The ground-state spin of Cr₅Ni₂ as a strip of 5 edge-sharing triangles

Sites 1, 7 are Ni²⁺ (s = 1); sites 2…6 are Cr³⁺ (s = 3/2). H = Σ J Sᵢ·Sⱼ over 11 bonds (model values, cm⁻¹):
J = 20 on 2–3, 3–4, 4–5, 5–6
J = 16 on 1–2, 6–7
J = 6 on 2–4, 3–5, 4–6
J = −4 on 1–3, 5–7
Without diagonalizing, which total spin from 1/2 to 19/2 has the least energy E(S)? M is the total Sᶻ.

Bounds are rounded outwards (lower ones down, upper ones up). Differences and the percentage come from the printed bounds.

Lieb–Mattis fails on the loop 2–3–4–2, with its 3 antiferromagnetic bonds. A best collinear state turns 2, 4, 6 down and frustrates 2–4, 3–5, 4–6, for an energy −280.5 + 2×40.5 = −199.5 and |M| = 1/2.

S(A) sums the spins on the sites A, and a ⊗ b → c gives the sizes of two spins and of their sum. In a coupled state Sᵢ acts as gᵢS(A) (projection theorem), with g = 1 at first. Joining A to B adds the energy K times the product S(A)·S(B), where K = Σ J gᵢgⱼ over the bonds between them:
  Align S(1,3) to 5/2: g = 2/5 for s = 1 and 3/5 for s = 3/2, inner bonds −4×1.5 = −6.
  Align S(5,7) to 5/2: g = 2/5 for s = 1 and 3/5 for s = 3/2, inner bonds −4×1.5 = −6.
  S(5,7) with S₆, 5/2 ⊗ 3/2 → 1: product (2 − 8.75 − 3.75)/2 = −5.25, K = 20×(3/5) + 16×(2/5) = 18.4, energy −96.6; g scales by (8.75 − 5.25)/2 = 7/4 and −3/4.
  S(1,3) with S₂, 5/2 ⊗ 3/2 → 1: product (2 − 8.75 − 3.75)/2 = −5.25, K = 16×(2/5) + 20×(3/5) = 18.4, energy −96.6; g scales by (8.75 − 5.25)/2 = 7/4 and −3/4.
  S(1,2,3) with S(5,6,7), 1 ⊗ 1 → 2: product (6 − 2 − 2)/2 = 1, K = 6×(21/20)×(21/20) = 6.615, energy 6.615; g scales by 1/2 and 1/2.
  S(1,2,3,5,6,7) with S₄, 2 ⊗ 3/2 → 1/2: product (0.75 − 6 − 3.75)/2 = −4.5, K = 2×6×(−3/8) + 2×20×(21/40) = 16.5, energy −74.25.
So min E ≤ −2×6 − 2×96.6 + 6.615 − 74.25 = −272.835, with S = 1/2. A matrix-product state certifies E(1/2) ≤ −279.12. Any sector with a lower bound above that is out.

Split H − 39M into solvable pieces, whose minima add up to a lower bound. M′ is a piece's own M:
  10 S₁·S₂ − 15M′ is least at 1 ⊗ 3/2 → 1/2: 10×(−2.5) − 15×(1/2) = −32.5; likewise S₆·S₇
  −4 S₁·S₃ is least at 1 ⊗ 3/2 → 5/2: 4×(−1.5) = −6; likewise S₅·S₇
  3 S₂·S₃ − 3M′ is least at 3/2 ⊗ 3/2 → 0: 3×(−3.75) − 3×0 = −11.25; likewise S₅·S₆
  3 S₃·S₄ − 6M′ is least at 3/2 ⊗ 3/2 → 1: 3×(−2.75) − 6×1 = −14.25; likewise S₄·S₅
  6 S₂·S(1,3) − 12M′ is least at 3/2 ⊗ 5/2 → 1: 6×(−5.25) − 12×1 = −43.5; likewise S₆·S(5,7)
  5 S₃·S(2,4) is least at 3/2 ⊗ 3 → 3/2: 5×(−6) = −30; likewise S₅·S(4,6)
  3 S(2,3,4)² − 9M′ is least at spin 1/2: 3×0.75 − 9×(1/2) = −2.25; likewise S(4,5,6)²
  3 S(3,4,5)² − 9M′ is least at spin 1/2: 3×0.75 − 9×(1/2) = −2.25
Bonds in several pieces get their full J: 10 + 6 = 16 on 1–2; 2×6 + 5 + 3 = 20 on 2–3, 3–4 (and bonds equivalent by symmetry). The pieces' fields total 15 + 12 = 27 on 1, 7; 15 + 12 + 9 + 3 = 39 on 2, 6; 12 + 2×9 + 6 + 3 = 39 on 3, 5; 3×9 + 2×6 = 39 on 4. The field missing on single spins costs at most 2×12×1 = 24. Subtract the squares' s(s+1) terms, 101.25. The sum is −2×32.5 − 2×6 − 2×11.25 − 2×14.25 − 2×43.5 − 2×30 − 2×2.25 − 2.25 − 24 − 101.25 = −407, so at M = S, E(S) ≥ −407 + 39S. That reaches −279.12 at S ≈ 3.28, and excludes S ≥ 7/2.

A moment bound minimizes ⟨H⟩ requiring only ⟨O†O⟩ ≥ 0 for spin polynomials O of a given degree (at degree 3, scalars and vectors on connected sites), and that S² acts as S(S+1) in the moments used. Optimality adds two facts about a sector's lowest state: ⟨[H, Sᵢ·Sⱼ×Sₖ]⟩ = 0, and ⟨[O, [H, O]]⟩ ≥ 0 for O = Σ c Sᵢ·Sⱼ. Certified bounds on E(S) (costs are for S = 1/2), with a dash where one wasn't run:
S | multiplets | degree 1 (12 moments, <0.1 s) ≥ | degree 2 (135, <0.1 s) ≥ | + optimality (135, 0.1 s) ≥ | + degree 3 (613, 0.6 s) ≥ | trial ≤
1/2 | 144 | −342.06 | −280.15 | −279.90 | −279.19 | −279.12
3/2 | 244 | −329.20 | −267.03 | −266.34 | −263.65 | −262.96
5/2 | 276 | −307.23 | −242.77 | – | – | –
7/2 | 246 | −276.11 | −207.84 | – | – | –
The spins not listed are already excluded.

Degree 1 removes none; degree 2 removes S = 3/2 and 5/2. E(1/2) is enclosed to 0.07 cm⁻¹ (0.025% of 279.12). So the ground state has S = 1/2, as the collinear state suggests. The lowest level of another spin lies between −263.65 + 279.12 = 15.47 and −262.96 + 279.19 = 16.23 cm⁻¹ higher.

Uncertified, symmetrized ⟨Sᵢ·Sⱼ⟩ at S = 1/2 in the last relaxation (trial state in brackets), for one bond of each symmetry class: −2.27 (−2.27) on 1–2, 1.39 (1.39) on 1–3, −2.89 (−2.89) on 2–3, 1.58 (1.59) on 2–4, −2.67 (−2.67) on 3–4, 1.32 (1.32) on 3–5.